Frustrating spins 5/2 on a 6-site fragment of the triangular lattice

All 6 sites have spin s = 5/2. H = Σ J Sᵢ·Sⱼ over 7 bonds:
J = 3 on 1–2, 3–4, 4–6
J = 2 on 2–4, 4–5
J = x on 2–5, 3–6
As x rises from 0, bound the first point x* at which the ground state's total spin changes.

Bounds are rounded outwards (lower ones down, upper ones up), and the intercepts and slopes of the states' lines are rounded up. Percentages come from the printed bounds.

Write H = A + xB. For x ≤ 0, Lieb–Mattis applies to the sublattices {1,4} and {2,3,5,6}, of spins 2×5/2 = 5 and 4×5/2 = 10, so S = 5. Let E be the lowest energy with S = 5, and F that of the other 15 sectors. Certified diagonalization (0.4 s) gives, at x = 0:
S | multiplets | energy ≥ | slope ⟨B⟩ ≤
1 | 315 | −71.573 | 2.989
2 | 475 | −76.214 | 5.209
3 | 575 | −81.274 | 7.420
4 | 609 | −86.593 | 9.617
5 | 581 | −92.087 | 11.790
6 | 505 | −88.379 | 11.157
7 | 405 | −83.028 | 10.875
8 | 300 | −75.387 | 11.069
The 8 sectors left out have energy ≥ −67.769.

Split B into solvable pieces:
  S₂·S₅ ≥ −(5/2)×(5/2 + 1) = −8.75
  S₃·S₆ ≥ −(5/2)×(5/2 + 1) = −8.75
So B ≥ −8.75 − 8.75 = −17.5. By Weyl, F ≥ −88.379 − 17.5x while E's state at x = 0 gives E ≤ −92.086 + 11.79x, so x* ≥ 3.707/29.29 ≥ 0.126.

E and F are concave, so they lie above their chords and below their states' lines ⟨A⟩ + x⟨B⟩. The spin holds while one of E's lines is under F's chords, and has changed once one of F's lines is under E's chords. A coarse scan first finds the spin changed at x = 2, so start there.
x = 2: E ≥ −75.654 with line −79.747 + 2.048x, and F ≥ −78.568 (S = 3) with line −64.488 − 7.039x.
  −92.086 + 11.79x minus F's chord is −3.707 at 0 and 10.062 at 2, so x* ≥ 2×3.707/13.769 ≥ 0.53.
  −64.488 − 7.039x minus E's chord is 27.599 at 0 and −2.912 at 2, so x* ≤ 2×27.599/30.511 ≤ 1.81.
x = 1: E ≥ −81.062 with line −90.52 + 9.46x, and F ≥ −79.165 (S = 4) with line −84.637 + 5.473x.
  [0, 1] is safe: at worst, at 1, −81.060 < −79.165.
  −90.52 + 9.46x minus F's chord is −1.895 at 1 and 6.968 at 2, so x* ≥ 1 + 1×1.895/8.863 ≥ 1.21.
  −64.488 − 7.039x minus E's chord is 9.535 at 1 and −2.912 at 2, so x* ≤ 1 + 1×9.535/12.447 ≤ 1.77.
x = 1.5: E ≥ −77.342 with line −85.052 + 5.141x, and F ≥ −77.298 (S = 4) with line −77.336 + 0.026x.
  [1, 1.5] is safe: at worst, at 1.5, −77.340 < −77.298.
  −85.052 + 5.141x minus F's chord is −0.0425 at 1.5 and 3.798 at 2, so x* ≥ 1.5 + 0.5×0.0425/3.8405 ≥ 1.5055.
  −77.336 + 0.026x minus E's chord is 0.045 at 1.5 and −1.63 at 2, so x* ≤ 1.5 + 0.5×0.045/1.675 ≤ 1.5135.
x = 1.517: E ≥ −77.2556 with line −84.8251 + 4.9899x, and F ≥ −77.2986 (S = 4) with line −77.1103 − 0.124x.
  −84.8251 + 4.9899x minus F's chord is −0.04225 at 1.5 and 0.0431783 at 1.517, so x* ≥ 1.5 + 0.017×0.04225/0.0854283 ≥ 1.5084.
  −77.1103 − 0.124x minus E's chord is 0.0457 at 1.5 and −0.042808 at 1.517, so x* ≤ 1.5 + 0.017×0.0457/0.088508 ≤ 1.5088.

So 1.5084 ≤ x* ≤ 1.5088. The width is 0.027% of the lower end, and Weyl's bound reached 8.4% of that end. Classical spins start to cant near 1.00. Further diagonalization finds a ground state with S = 4 at x = 1.52; S = 3 at x = 2; S = 2 at x = 3, 4, 6, 10 and 20.